A band-filling lower bound for the attractive Hubbard model on the square lattice at n = 1/4

Spin-½ electrons move on an infinite two-dimensional lattice. The bond vectors, in the lattice basis, are (1,0), (0,1). Each site has four bonds.

  H = −Σ_bonds t T_ij + Σ_sites U d_i,

with T_ij = Σ_σ (c†_iσ c_jσ + h.c.), n_i = n_i↑ + n_i↓ and d_i = n_i↑ n_i↓. Here t = 1 and U = −3. There are n = 1/4 electrons per site, and e is the ground-state energy per site. How well does Pauli's principle for the Hubbard operators bound e?

Bounds are rounded outwards (lower ones down, upper ones up), and a tiny safety margin can shift even round values. Gaps and percentages come from the printed numbers.

All sites are equivalent, so a ground state averaged over lattice symmetries and spin rotations has ⟨n_iσ⟩ = 1/8. Split c_σ into ξ_σ = c_σ(1 − n_−σ) and η_σ = c_σ n_−σ. Their mean anticommutators are 7/8 and 1/8, with no cross term. On a site Σ_σ η†η = 2d and ξ†η = 0, so for any μ and λ, H − μN is a quadratic form in (ξ, η). Each level ε of the hopping matrix gives it the block [[ε − μ, ε − λ], [ε − λ, ε − μ − 1.5]]. Since 0 ≤ A†A ≤ {A, A†} for any sum A of these operators, the matching block of occupations lies between 0 and diag(7/8, 1/8). Its least energy f is the sum of the negative eigenvalues of that diagonal matrix times the form's block. They solve E² − τE + D = 0, with τ the product's trace and D its determinant. With both spins,
  e ≥ 0.25μ + 2 avg f(ε),
where avg is the mean over the levels.

The band is ε = −2 cos k₁ − 2 cos k₂. Let w sum the products of t over the walks of j steps from the origin to each site. By j:
    1: 1 on (−1,0), (0,−1), (0,1), (1,0). Σw² = 4.
    2: 4 on (0,0); 2 on (−1,−1), (−1,1), (1,−1), (1,1); 1 on (−2,0), (0,−2), (0,2), (2,0). Σw² = 36.
    3: 9 on (−1,0), (0,−1), (0,1), (1,0); 3 on (−2,−1), (−2,1), (−1,−2), (−1,2), (1,−2), (1,2), (2,−1), (2,1); 1 on (−3,0), (0,−3), (0,3), (3,0). Σw² = 400.
    4: 36 on (0,0); 24 on 4 sites; 16 on 4 sites; 6 on 4 sites; 4 on 8 sites; 1 on 4 sites. Σw² = 4900.
    5: 100 on 4 sites; 50 on 8 sites; 25 on 4 sites; 10 on 8 sites; 5 on 8 sites; 1 on 4 sites. Σw² = 63504.
    6: 400 on (0,0); 300 on 4 sites; 225 on 4 sites; 120 on 4 sites; 90 on 8 sites; 36 on 4 sites; 20 on 4 sites; 15 on 8 sites; 6 on 8 sites; 1 on 4 sites. Σw² = 853776.
The moment M_j = avg ε^j is (−1)^j w at the start, and M_2j = Σw². So M_2 = 4, M_4 = 36, M_6 = 400 and M_8 = 4900, and odd ones vanish.

A site's |t| add up to 4, so x = ε/4 lies in [−1, 1], and any polynomial p(x) ≤ f there gives a bound. It suffices that p ≤ 0, p ≤ τ and p² − τp + D ≥ 0, which exact root isolation confirms. The mean of x^j is M_j/4^j, shown rounded where it is long.
  μ = −4.1, λ = −3.3: τ = ε + 3.9125, D = (7/640)ε − 161/6400, p = −0.187x² + 0.105x − 0.018, and −1.025 + 2(−0.018 − 0.187 × 0.25) gives e ≥ −1.1545.
  μ = −2.9, λ = −2: τ = ε + 2.7125, D = (21/640)ε + 21/3200, p = −0.617x⁴ + 0.705x³ − 0.131x² − 0.035x − 0.006, and −0.725 + 2(−0.006 − 0.131 × 0.25 − 0.617 × 0.14063) gives e ≥ −0.9761.
  μ = −3.1, λ = −2.1: τ = ε + 2.9125, D = (7/128)ε + 77/1280, p = −0.25x⁶ + 0.629x⁵ − 0.509x⁴ + 0.11x³ + 0.029x² − 0.008x − 0.002, and −0.775 + 2(−0.002 + 0.029 × 0.25 − 0.509 × 0.14063 − 0.25 × 25/256) gives e ≥ −0.9565.
For the last, with each entry rounded from its exact value:
ε | τ | D | roots | f | p
−4 | −1.088 | −0.159 | −1.218, 0.130 | −1.218 | −1.463
−3 | −0.088 | −0.104 | −0.369, 0.282 | −0.369 | −0.381
−2 | 0.913 | −0.049 | −0.051, 0.964 | −0.051 | −0.060
−1 | 1.913 | 0.005 | 0.003, 1.910 | 0 | −0.003
0 | 2.913 | 0.060 | 0.021, 2.892 | 0 | −0.002
1 | 3.913 | 0.115 | 0.030, 3.883 | 0 | −0.002
2 | 4.913 | 0.170 | 0.035, 4.878 | 0 | −0.001
3 | 5.913 | 0.224 | 0.038, 5.874 | 0 | −0.002
4 | 6.913 | 0.279 | 0.041, 6.872 | 0 | −0.001

Upper bounds come from trial states. Uncorrelated sites, filled at random so as to minimize just the on-site terms, have energy −0.375. A BCS state (on-site pair amplitudes up to 0.10) gives e ≤ −0.8680. Separate strips holding 7/8 of the bonds, in matrix-product states of bond dimension 50, give e ≤ −0.8317. A gap is the distance from a lower bound to −0.8680, relative to the energy −0.375 + 0.8680 = 0.4930 gained over the uncorrelated sites.

Higher degrees use longer walks:
highest degree allowed | μ | λ | lower bound | gap | seconds
2 | −4.1 | −3.3 | −1.1545 | 58% | 0.2
4 | −2.9 | −2 | −0.9761 | 22% | 0.1
6 | −3.1 | −2.1 | −0.9565 | 18% | 0.1
8 | −2.91 | −2.05 | −0.9417 | 15% | 0.2
12 | −2.91 | −2.02 | −0.9341 | 13% | 0.2
16 | −2.91 | −2.04 | −0.9327 | 13% | 0.3
24 | −2.9 | −2.03 | −0.9320 | 13% | 0.6

Bounding the two parts of H separately gives −0.8205 for the free band (at degree 24) and −0.375 for the on-site term, or −1.1955 together, a gap of 66%. The table's last row closes 80% of that. With λ = μ, so that no multiple of ξ†η = 0 is added to H − μ Σ c†c, degree 24 gives −1.1577 in place of −0.9320.

Anderson's bound instead spreads one cell of H − μN over equivalent terms of an operator h on the sites 01 02 10 11 12 21, numbered from 1, and takes its lowest level over all particle numbers. Sites are named by position, so 10 is the site at (1,0). The best weights, at μ = −4.34, round to
  h = −0.08(T_12 + T_25)/2 − 1.01(T_14 + T_45)/2 − 0.91(T_34 + T_46)/2 − 0.74(d_1 + d_5)/2 + 0.08 d_2 − 0.58(d_3 + d_6)/2 − 1.76 d_4 + 1.14(n_1 + n_5)/2 + 0.02 n_2 + 0.93(n_3 + n_6)/2 + 2.25 n_4.
With 0, 1, 2, … electrons the lowest levels are about 0.000, 0.003, 0.001, 0.038, 0.14, 0.53, 0.76, 1.18, 1.43, 1.91, 2.13, 4.37, 5.68. The proved minimum gives e ≥ −0.0001 − 4.34 × 0.25 = −1.0851. A separate certificate, not shown, has less rounded coefficients, and its own minimum over all particle numbers gives −1.0841.
Below, n varies, and new upper bounds are from mean-field states.
n | separate parts | degree 24 | cluster | upper bound
1/4 | −1.1955 | −0.9320 | −1.0841 | −0.8680
1/2 | −2.0707 | −1.6467 | −1.9213 | −1.5218
3/4 | −2.6949 | −2.1996 | −2.4742 | −2.0319
1 | −3.1374 | −2.6327 | −2.8858 | −2.4464
The cluster never beats the degree-24 bound here.

Result: −0.9320 ≤ e ≤ −0.8680, a gap of 13%. The lower bound comes from band filling at degree 24, by a separate certificate that is not shown.